Bottom of the lowest band, from local energies, in a body-centred cubic lattice with space group Im3̄m

A particle in the infinite continuum has H = −∇² + V, where

V = 2 C₁ + 2 C₂ + 1.5 C₃
C₁ = cos(x + y) + cos(x − y) + cyclic
C₂ = cos 2x + cos 2y + cos 2z
C₃ = cos(2x + 2y) + cos(2x − 2y) + cyclic

Lengths are in units of a/2π and energies of (2πħ/a)²/2m, for a cube of side a. Reciprocal vectors G = (h, j, l) have integer entries with h + j + l even, and |G|² = h² + j² + l². Bound the least energy E₀, which is measured from V's mean. “+ cyclic” adds the two images, under x → y → z → x, of all the terms before it in its sum.

Bounds are rounded outwards (lower ones down, upper ones up). Percentages come from the printed numbers.

Term by term V ≥ −(2×6 + 2×3 + 1.5×6) = −27, and subdividing the cell proves V ≥ v = −6.23. To improve on E₀ ≥ −6.23, write H = (∇ + ∇S)†·(∇ + ∇S) + ε, with S real and periodic. Here ε = V + ∇²S − |∇S|² is the local energy of exp(−S). The first term is nonnegative and annihilates exp(−S), so min ε ≤ E₀ ≤ max ε (Barta).

Build S from C₁, C₂ and C₃. Each symmetrized wave C below has −∇²C = tC, so its coefficient in ∇Cᵢ·∇Cⱼ is that in CᵢCⱼ times (tᵢ + tⱼ − t)/2.

wave | t | size at most
C₁ | 2 | 6
C₂ | 4 | 3
C₃ | 8 | 6
C₄ = cos 2x cos y cos z + cyclic | 6 | 3
C₅ = cos 3x cos y + cos 3x cos z + cyclic | 10 | 6
C₆ = cos 2x cos 2y cos 2z | 12 | 1
C₇ = cos 3x cos 2y cos z + cos 3x cos y cos 2z + cyclic | 14 | 6
C₈ = cos 4x + cos 4y + cos 4z | 16 | 3
C₉ = cos(3x + 3y) + cos(3x − 3y) + cyclic | 18 | 6
C₁₀ = cos 4x cos 2y + cos 4x cos 2z + cyclic | 20 | 6
C₁₁ = cos 4x cos 2y cos 2z + cyclic | 24 | 3
C₁₂ = cos(4x + 4y) + cos(4x − 4y) + cyclic | 32 | 6

C₁² = 3 + 2 C₁ + 2 C₂ + 4 C₄ + (1/2) C₃, so |∇C₁|² = 6 + 2 C₁ − 4 C₄ − C₃
C₁C₂ = C₁ + 2 C₄ + C₅, so ∇C₁·∇C₂ = 2 C₁ − 2 C₅
C₁C₃ = (1/2) C₁ + 4 C₄ + C₅ + 2 C₇ + (1/2) C₉, so ∇C₁·∇C₃ = 2 C₁ + 8 C₄ − 4 C₇ − 2 C₉
C₂² = 3/2 + C₃ + (1/2) C₈, so |∇C₂|² = 6 − 2 C₈
C₂C₃ = 2 C₂ + 6 C₆ + C₁₀, so ∇C₂·∇C₃ = 8 C₂ − 4 C₁₀
C₃² = 3 + 2 C₃ + 2 C₈ + 4 C₁₁ + (1/2) C₁₂, so |∇C₃|² = 24 + 8 C₃ − 16 C₁₁ − 4 C₁₂

For S = s₁C₁ + s₂C₂ + s₃C₃, ε has mean −6 s₁² − 6 s₂² − 24 s₃², and its terms include C₁ times 2 − 2 s₁ − 2 s₁² − 4 s₁s₂ − 4 s₁s₃, C₂ times 2 − 4 s₂ − 16 s₂s₃ and C₃ times 1.5 − 8 s₃ + s₁² − 8 s₃².

The coefficients 1, 0.5 and 0.1875 would make ∇²S cancel V. Tuned for a term-by-term estimate, S = 0.42 C₁ + 0.35 C₂ + 0.11 C₃ gives
ε = −2.0838 + 0.0344 C₁ − 0.016 C₂ + 0.6996 C₃ − 0.0336 C₄ + 0.588 C₅ + 0.3696 C₇ + 0.245 C₈ + 0.1848 C₉ + 0.308 C₁₀ + 0.1936 C₁₁ + 0.0484 C₁₂.
The waves add up to at most 14.862 in size, so E₀ ≥ −16.95, which is no better than v.

Tuned for the true minimum, S = 0.37 C₁ + 0.24 C₂ + 0.14 C₃ gives
ε = −1.6374 + 0.4238 C₁ + 0.5024 C₂ + 0.3601 C₃ − 0.2812 C₄ + 0.3552 C₅ + 0.4144 C₇ + 0.1152 C₈ + 0.2072 C₉ + 0.2688 C₁₀ + 0.3136 C₁₁ + 0.0784 C₁₂.
At (0, π/2, π/2), ε ≈ −2.90, and subdivision proves −2.92 ≤ ε ≤ 13.0 everywhere.

Since min ε is concave in S, it can be maximized numerically, and then proved by subdivision. The listed waves join S in order of their terms' sizes in the last ε above. The shortfall is measured from the upper end of −2.356 ≤ E₀ ≤ −2.355, which Ritz's method and a Schur complement give in 805 fully symmetric functions (the ground state is positive, so it has that symmetry).

waves in S | rounded coefficients of C₁, C₂, C₃ | E₀ ≥ | relative shortfall | time
C₁, C₂ and C₃ | 0.36, 0.24, 0.14 | −2.90 | 23% | 1.1 s
+ C₅, C₇ | 0.38, 0.26, 0.14 | −2.83 | 20% | 0.6 s
+ C₉, C₁₀, C₁₁ | 0.40, 0.26, 0.15 | −2.65 | 13% | 0.7 s
+ C₄, C₆, C₈, C₁₂ | 0.41, 0.27, 0.16 | −2.49 | 5.7% | 0.7 s

Second-order perturbation theory gives −2²×3/2 − 2²×(3/2)/4 − 1.5²×3/8 ≈ −8.344, which is provably too low, by about 254% of |E₀|.

Scale V by λ, and compare the first row's bound and relative shortfall with those of the Schur complement on the 5 functions of least t, which lowers λV among the rest to a floor proved afresh for each λ. Barta's bounds use the unrounded coefficients.

λ | E₀ at most | floor of λV | rounded coefficients in S | Barta | Schur
0.25 | −0.29004 | −1.56 | 0.15, 0.091, 0.043 | −0.390 (34%) | −0.29098 (0.32%)
1 | −2.355 | −6.23 | 0.36, 0.24, 0.14 | −2.90 (23%) | −2.446 (3.9%)
4 | −14.7 | −25 | 0.71, 0.55, 0.36 | −16.7 (14%) | −26.6 (81%)
16 | −75.5 | −99.7 | 1.3, 1.1, 0.85 | −81.1 (7.4%) | −139.8 (85%)

Barta's bound is the higher only at λ = 4 and 16.